Two proposed lower bounds for three attracting masses, 1, 1 and 7

In the 3D continuum (ħ = 1), three particles with masses 1, 1 and 7 have
H = p₁²/2 + p₂²/2 + p₃²/14 − 3/r₁₂ − 5/r₁₃ − 2/r₂₃.
E is the bottom of the spectrum at zero total momentum, with no exchange symmetry imposed.
Test these claims.
(a) The local energy of exp(−3r₁₂/4 − 35r₁₃/16 − 7r₂₃/8) is at least its value for a large triangle, where the 1/r terms vanish and no cosine exceeds 1: E ≥ (−9/4 − 175/16 − 7/4 − 105/16 − 21/8 − 35/32)/4.
(b) The local energy of exp(−3r₁₂/2 − 35r₁₃/8 − 7r₂₃/4) is −239/16 − (105/16)·cos θ₁ − (21/8)·cos θ₂ − (35/32)·cos θ₃, with θᵢ the angle at i. A triangle's cosines sum to at most 3/2, at 60°, so E ≥ −239/16 − (105/16 + 21/8 + 35/32)/2.

Final and intermediate bounds are rounded outwards (lower ones down, upper ones up) unless marked otherwise, with their coefficients rounded in the safe direction. The gap comes from the printed bounds.

1. A trial state. Any state's mean energy bounds E from above. Put r₁₂ = x + y, r₁₃ = x + z, r₂₃ = y + z, with volume r₁₂r₁₃r₂₃ dx dy dz. For the weight exp(−αx − βy − γz), let Π = αβγ. In units of 1/Π³, the overlap (the integral of 1) is 2(α + β + γ)(αβ + αγ + βγ) − 4Π, and the integral of 1/r₁₂ is 2α²β² + (α + β + γ)Π. By parts, ψ = e^(−F) has ⟨p²⟩ = ⟨∇²F⟩/2. Take ψ = exp(−r₁₂/2 − 2r₁₃ − r₂₃).
ψ² has (α, β, γ) = (5, 3, 6), Π = 90 and overlap 2·14·63 − 4·90 = 1404. 1/r₁₂ gives 2·15² + 1260 = 1710, 1/r₁₃ gives 2·30² + 1260 = 3060 and 1/r₂₃ gives 2·18² + 1260 = 1908.
Then p₁² gives (1/2)·1710 + 2·3060 = 6975, p₂² gives (1/2)·1710 + 1908 = 2763 and p₃² gives 2·3060 + 1908 = 8028. The kinetic energy is (1/2)·6975 + (1/2)·2763 + (1/14)·8028 = 38097/7 and the net attraction is 3·1710 + 5·3060 + 2·1908 = 24246.
Multiplying the exponents by λ gives ⟨H⟩ ≤ 3.8764λ² − 17.269λ. At λ ≈ 2.227, E ≤ −17.269²/(4·3.8764) ≤ −19.23.

2. A bound that holds. Each of these momenta is conjugate to its pair's separation, and is squared using p₁ + p₂ + p₃ = 0:
k₁₂ = 0.3p₁ − 0.7p₂, k₁₂² = 0.3p₁² + 0.7p₂² − 0.21p₃²
k₁₃ = 3p₁/4 − p₃/4, k₁₃² = 3p₁²/4 − 3p₂²/16 + p₃²/4
k₂₃ = 5p₂/6 − p₃/6, k₂₃² = −5p₁²/36 + 5p₂²/6 + p₃²/6
The kinetic energy is at least 0.507k₁₂² + 0.517k₁₃² + 0.29k₂₃², term by term:
p₁²: 0.3·0.507 + (3/4)·0.517 − (5/36)·0.29 ≤ 1/2
p₂²: 0.7·0.507 − (3/16)·0.517 + (5/6)·0.29 ≤ 1/2
p₃²: −0.21·0.507 + (1/4)·0.517 + (1/6)·0.29 ≤ 1/14
As ak² − g/r ≥ −g²/(4a), E ≥ −(9/0.507 + 25/0.517 + 4/0.29)/4 ≥ −19.98.

3. The claims.
(a) comes to −6.31 (rounded down), and is false: the trial state lies at least 12.92 below it. Those exponents are half the cusp values, so −3/(2r₁₂) − 5/(2r₁₃) − 1/r₂₃ is left over and the local energy has no lower bound.
(b) comes to −20.07 (rounded up). That's true, as E ≥ −19.98, but the argument fails. With unequal weights the equilateral triangle isn't the worst: the cosine terms reach 105/16 + 21/8 − 35/32 ≈ 8.094, not 5.141.

Result: −19.98 ≤ E ≤ −19.23. The gap is 3.9% of the trial state's total binding, 19.23.